Cluster expansion of a lattice gas on the trillium lattice: how to share the energy among clusters

The infinite trillium lattice has sites (2,1,−1), (0,0,0), (−1,2,1), (1,−1,2), repeated with periods (4,0,0), (0,4,0) and (0,0,4), with metric R² = x² + y² + z². Each site has an occupation n = 0 or 1, and H = Σ V nᵢnⱼ + Σ W nᵢnⱼnₖ − Σ μ nᵢ, counting each pair once, with couplings labelled by symmetry class. W acts on every image of the equilateral triangle (−2,1,−1), (0,0,0), (−1,2,1) (1 per site).

class | R² | example | pairs per site
1 | 6 | (2,1,−1) to (0,0,0) | 3
2 | 14 | (0,0,0) to (3,2,1) | 6

Bound the ground-state energy per site, E₀, for (V₁, V₂, W, μ) = (3, 3, −1, 24), (−5, 3, 2, 20) and (8, 2, −1, 8).

With spatial averages θ = ⟨n⟩, P = ⟨nᵢnⱼ⟩ and T = ⟨nᵢnⱼnₖ⟩, the energy per site is E = 3V₁P₁ + 6V₂P₂ + WT − μθ. If a cluster's energy ε averages to E over its symmetry images, then E₀ ≥ min ε. Equal shares divide each coefficient by the number of such terms in the cluster. Optimized shares, from a linear program, move weight between terms that are congruent under the lattice's symmetries. Consistent marginals also allow differences of congruent products that are not in H, which average to zero too. Every bound is checked exactly on all states. The clusters need not be nested, and a site's letter also stands for its value.

sites | cluster | terms in θ, P₁, P₂, T | states up to symmetry
5 | a (0,0,0), b (3,2,1), c (1,3,2), d (2,1,3), e (4,4,4) | 5, 3, 6, 1 | 12
7 | a (1,−1,−2), b (−2,1,−1), c (2,1,−1), d (0,0,0), e (−1,−2,1), f (−1,2,1), g (1,−1,2) | 7, 9, 6, 3 | 32
9 | a (2,1,−1), b (4,0,0), c (0,4,0), d (−1,2,1), e (3,2,1), f (1,−1,2), g (1,3,2), k (2,1,3), l (0,0,4) | 9, 12, 12, 4 | 176
11 | a (−1,2,−3), b (1,3,−2), c (−2,1,−1), d (2,1,−1), e (−4,0,0), f (0,0,0), g (0,4,0), k (−1,−2,1), l (−1,2,1), m (−3,−1,2), o (−2,1,3) | 11, 15, 18, 1 | 384

The 7-site cluster can be checked by hand. The table below lists its states up to symmetry, with their sums of the terms in θ, P₁, P₂, T, and their energies.
For (3, 3, −1, 24), equal shares for (θ, P₁, P₂, T) are (−24/7, 1, 3, −1/3), which gives ε₁ ≥ −58/7. Adding −(1/14)(a + b + c + e + f + g) + (3/7)d − (1/2)(ac + bf + eg) + (1/4)(ad + bd + cd + de + df + dg), which averages to 0, gives ε₁′ ≥ −15/2.
For (−5, 3, 2, 20), equal shares are (−20/7, −5/3, 3, 2/3), which gives ε₂ ≥ −356/21. Adding −(41/42)(a + b + c + e + f + g) + (41/7)d, which averages to 0, gives ε₂′ ≥ −15.
For (8, 2, −1, 8), equal shares are (−8/7, 8/3, 2, −1/3), which gives ε₃ ≥ −16/7. Adding (1/7)(a + b + c + e + f + g) − (6/7)d, which averages to 0, gives ε₃′ ≥ −2.

abcdefg | sums of its terms | 21ε₁ | 12ε₁′ | 21ε₂ | 6ε₂′ | 21ε₃ | 3ε₃′
0000000 | 0, 0, 0, 0 | 0 | 0 | 0 | 0 | 0 | 0
0000001 | 1, 0, 0, 0 | −72 | −42 | −60 | −23 | −24 | −3
0000011 | 2, 0, 1, 0 | −81 | −48 | −57 | −28 | −6 | 0
0000101 | 2, 1, 0, 0 | −123 | −78 | −155 | −56 | 8 | 2
0000110 | 2, 0, 0, 0 | −144 | −84 | −120 | −46 | −48 | −6
0000111 | 3, 1, 1, 0 | −132 | −84 | −152 | −61 | 26 | 5
0001000 | 1, 0, 0, 0 | −72 | −36 | −60 | 18 | −24 | −6
0001001 | 2, 1, 0, 0 | −123 | −63 | −155 | −15 | 8 | −1
0001011 | 3, 2, 1, 0 | −111 | −54 | −187 | −30 | 82 | 10
0001101 | 3, 3, 0, 1 | −160 | −88 | −271 | −54 | 89 | 11
0001110 | 3, 2, 0, 0 | −174 | −90 | −250 | −48 | 40 | 4
0001111 | 4, 4, 1, 1 | −148 | −79 | −303 | −69 | 163 | 22
0010011 | 3, 0, 3, 0 | −27 | −18 | 9 | −15 | 54 | 9
0010100 | 2, 0, 0, 0 | −144 | −84 | −120 | −46 | −48 | −6
0010101 | 3, 1, 1, 0 | −132 | −84 | −152 | −61 | 26 | 5
0010110 | 3, 0, 1, 0 | −153 | −90 | −117 | −51 | −30 | −3
0010111 | 4, 1, 3, 0 | −78 | −54 | −86 | −48 | 86 | 14
0011011 | 4, 3, 3, 0 | −36 | −9 | −156 | −27 | 198 | 27
0011100 | 3, 2, 0, 0 | −174 | −90 | −250 | −48 | 40 | 4
0011101 | 4, 4, 1, 1 | −148 | −79 | −303 | −69 | 163 | 22
0011110 | 4, 3, 1, 0 | −162 | −81 | −282 | −63 | 114 | 15
0011111 | 5, 5, 3, 1 | −73 | −34 | −272 | −66 | 279 | 39
0100111 | 4, 2, 2, 0 | −120 | −84 | −184 | −76 | 100 | 16
0101111 | 5, 6, 2, 2 | −122 | −68 | −356 | −90 | 286 | 40
0110101 | 4, 1, 2, 0 | −141 | −90 | −149 | −66 | 44 | 8
0110110 | 4, 1, 2, 0 | −141 | −90 | −149 | −66 | 44 | 8
0110111 | 5, 2, 4, 0 | −66 | −54 | −118 | −63 | 160 | 25
0111101 | 5, 5, 2, 1 | −136 | −70 | −335 | −84 | 237 | 33
0111110 | 5, 5, 2, 1 | −136 | −70 | −335 | −84 | 237 | 33
0111111 | 6, 7, 4, 2 | −47 | −23 | −325 | −87 | 402 | 57
1110111 | 6, 3, 6, 0 | 9 | −18 | −87 | −60 | 276 | 42
1111111 | 7, 9, 6, 3 | 42 | 24 | −315 | −90 | 567 | 81

For (3, 3, −1, 24), take particles only where z ≡ 0 mod 2 (4-site cell, space group C222₁). Its moments (θ, P₁, P₂, T) are (1/2, 1/6, 1/6, 0), so E₀ ≤ −15/2. The table gives a lowest state of each cluster under equal shares, and its lower bounds. Gaps, in brackets, are relative to the ordering energy (a uniformly random configuration’s energy minus this one’s), −43/8 + 15/2 = 17/8. Consistent marginals gain nothing over optimized shares on these clusters.

sites | lowest state | equal | optimized
5 | 10001 | −48/5 (99%) | −8 (24%)
7 | 0001110 | −58/7 (37%) | −15/2
9 | 011001101 | −53/6 (63%) | −15/2
11 | 01010011011 | −478/55 (56%) | −15/2

So E₀ = −15/2. On 5 sites equal shares pick 10001, which, averaged over the cluster's symmetries, gives ⟨b⟩ = 0 but ⟨a⟩ = 1, although these are congruent.

For (−5, 3, 2, 20), take the full lattice. Its moments are (1, 1, 1, 1), so E₀ ≤ −15. Gaps, in brackets, are relative to the ordering energy, −9 + 15 = 6. Consistent marginals gain nothing over optimized shares on these clusters.

sites | lowest state | equal | optimized
5 | 01110 | −25 (167%) | −33/2 (25%)
7 | 0101111 | −356/21 (33%) | −15
9 | 011011111 | −307/18 (34%) | −15
11 | 01010111111 | −171/11 (9.1%) | −15

So E₀ = −15.

For (8, 2, −1, 8), take particles only where x ≡ 3 mod 4 (4-site cell, space group R32). Its moments are (1/4, 0, 0, 0), so E₀ ≤ −2. Gaps, in brackets, are relative to the ordering energy, 39/8 + 2 = 55/8. Consistent marginals gain nothing over optimized shares on these clusters.

sites | lowest state | equal | optimized
5 | 10001 | −16/5 (17%) | −2
7 | 0000110 | −16/7 (4.2%) | −2
9 | 011000001 | −8/3 (9.7%) | −2
11 | 00001110000 | −24/11 (2.6%) | −2

So E₀ = −2.

The linear programs for the two largest clusters took 0.07 s on 9 sites and 0.1 s on 11 sites.